Six strictly correlated electrons in a super-Gaussian dot with an exponential core

In the continuous plane, six electrons have a density ρ that is the sum of a part ∝ exp(−2r), holding 1, and a part ∝ exp(−r³/27), holding 5. Pairs at distance d repel with w = 1/d − 1/√(d² + 16). V is the least mean repulsion of any plan, a joint distribution of the 6 positions with density ρ.

Bounds on V are rounded outwards (lower ones down, upper ones up), and percentages come from the printed numbers unless stated otherwise.

A first bound uses only ∫r²ρ ≈ 1·1.5 + 5·5.94 = 31.2. As Σ_{i<j} d² = 6Σ|r_i|² − |Σr_i|², the mean d² of the 15 pairs is at most (2/5)·31.2 ≈ 12.5, and since w is falling and convex in d², V is at least 15 times w at that d²: V ≥ 1.43.

Upper bounds. The mean number N(r) within r is 1, 2, … at r = 0.882, 1.44, 1.95, 2.47, 3.11. Cut ρ into 2400 thin annuli of equal weight, deal them into 400 equally likely configurations, optimize each one's angles and rotate it at random. Placing electrons at N(r) = t, 1 + t, 2 + t, … for 0 < t < 1 gives V ≤ 2.4079, the zigzag t, 2 − t, 2 + t, 4 − t, 4 + t, … gives 2.3542, and annealing the deal gives 2.3437 (7 s).

Lower bounds. Suppose w ≥ g = u(r) + u(r′) + Σ_{l≤L} K_l(r, r′) cos lθ at all radii and mutual angles θ, where each kernel K_l is positive semidefinite. Summed over all pairs and self-pairs, its term is a sum of squared multipole moments, which average at least those of ρ (zero for l > 0). So V ≥ 5∫ρu + ½∬ρρK₀ − ½Σ∫ρK_l(r, r). A semidefinite program finds g in 18 radial splines, and interval arithmetic checks it everywhere, lowering it slightly where needed. Gaps to the best plan are relative to its repulsion:
L | unknowns | V ≥ | gap | time | g at r = r′ = 1.9
0 | 171 | 1.5742 | 33% | 5 s | 0.082
1 | 342 | 2.1822 | 6.9% | 7 s | 0.159 + 0.103 cos θ
2 | 513 | 2.3255 | 0.78% | 7 s | 0.207 + 0.167 cos θ + 0.043 cos 2θ
3 | 684 | 2.3389 | 0.20% | 12 s | 0.227 + 0.196 cos θ + 0.063 cos 2θ + 0.012 cos 3θ
4 | 855 | 2.3390 | 0.20% | 11 s | 0.227 + 0.196 cos θ + 0.063 cos 2θ + 0.012 cos 3θ
Terms of g under 0.0005 in size are left out.

So 2.3390 ≤ V ≤ 2.3437. What follows is uncertified. In the best plan, multipole fluctuations account for 11% of the unrounded gap (l = 0), 16% (l = 1), 7% (l = 2) and 3% (l = 3). The rest is any other l, w − g on the plan's pairs, and discretization.

The bound's derivative approximates the Kantorovich potential v = δV/δρ; a trap −v would balance the repulsion. The last three columns are averages over the best plan, for an electron at r and for the count within r:
r | N(r) | ρ | v − v(4.1) | outward force | distance to nearest neighbour | count's variance
0.32 | 0.20 | 0.53 | 1.38 | 0.20 | 1.7 | 0.16
0.63 | 0.60 | 0.37 | 1.28 | 0.37 | 1.7 | 0.24
0.96 | 1.13 | 0.28 | 1.14 | 0.47 | 1.7 | 0.23
1.3 | 1.74 | 0.23 | 0.969 | 0.50 | 1.7 | 0.49
1.5 | 2.12 | 0.20 | 0.866 | 0.50 | 1.8 | 0.49
1.8 | 2.71 | 0.18 | 0.716 | 0.48 | 2.0 | 0.30
2.1 | 3.30 | 0.15 | 0.578 | 0.44 | 2.1 | 0.30
2.4 | 3.87 | 0.12 | 0.454 | 0.39 | 2.2 | 0.51
2.7 | 4.40 | 0.097 | 0.345 | 0.34 | 2.3 | 0.61
3 | 4.86 | 0.074 | 0.249 | 0.30 | 2.5 | 0.23
3.5 | 5.43 | 0.041 | 0.118 | 0.24 | 2.7 | 0.25
4.1 | 5.81 | 0.015 | 0 | 0.17 | 3.3 | 0.16

How closely the rounded series for g follow w at r = r′ = 1.9 (rounded and not yet lowered, they can slightly exceed it):
θ | w | L = 1 | L = 2 | L = 4
15° | 1.768 | 0.258 | 0.406 | 0.479
30° | 0.774 | 0.248 | 0.373 | 0.428
45° | 0.453 | 0.232 | 0.325 | 0.357
60° | 0.300 | 0.211 | 0.269 | 0.282
75° | 0.216 | 0.186 | 0.213 | 0.215
90° | 0.165 | 0.159 | 0.164 | 0.164
105° | 0.132 | 0.132 | 0.127 | 0.130
120° | 0.111 | 0.108 | 0.102 | 0.110
150° | 0.088 | 0.070 | 0.084 | 0.089
180° | 0.082 | 0.056 | 0.083 | 0.082

Each program's dual is a relaxed pair distribution. In any plan 6 + 2⟨Σ_{i<j} cos lθ⟩ is a mean square, but these distributions need to keep it nonnegative only for l ≤ L:
l | L = 1 | L = 2 | L = 4 | plan
1 | 0.5 | 0.5 | 0.2 | 0.1
2 | −17 | 1.7 | 2.0 | 2.2
3 | 20 | −6 | 0.3 | 0.1
4 | 20 | 24 | 10 | 12
5 | −9 | 5 | 8 | 2.0
6 | 3 | 13 | 5 | 11

Some of the plan's configurations, as radii and angles from the outermost, with their repulsion before rounding:
4.6 at 0°, 2.2 at 139°, 2.1 at 227°, 1.7 at 53°, 1.6 at 312°, 0.22 at 172°: repulsion 2.29
3.9 at 0°, 2.5 at 139°, 2.4 at 229°, 1.5 at 56°, 1.4 at 311°, 0.41 at 176°: repulsion 2.32
3.7 at 0°, 2.8 at 157°, 2.2 at 249°, 1.8 at 72°, 1.1 at 332°, 0.56 at 171°: repulsion 2.33
3.5 at 0°, 3.1 at 166°, 2.1 at 260°, 1.8 at 81°, 0.92 at 344°, 0.70 at 176°: repulsion 2.35
3.3 at 0°, 3.2 at 180°, 2.0 at 270°, 2.0 at 90°, 0.82 at 0°, 0.77 at 180°: repulsion 2.36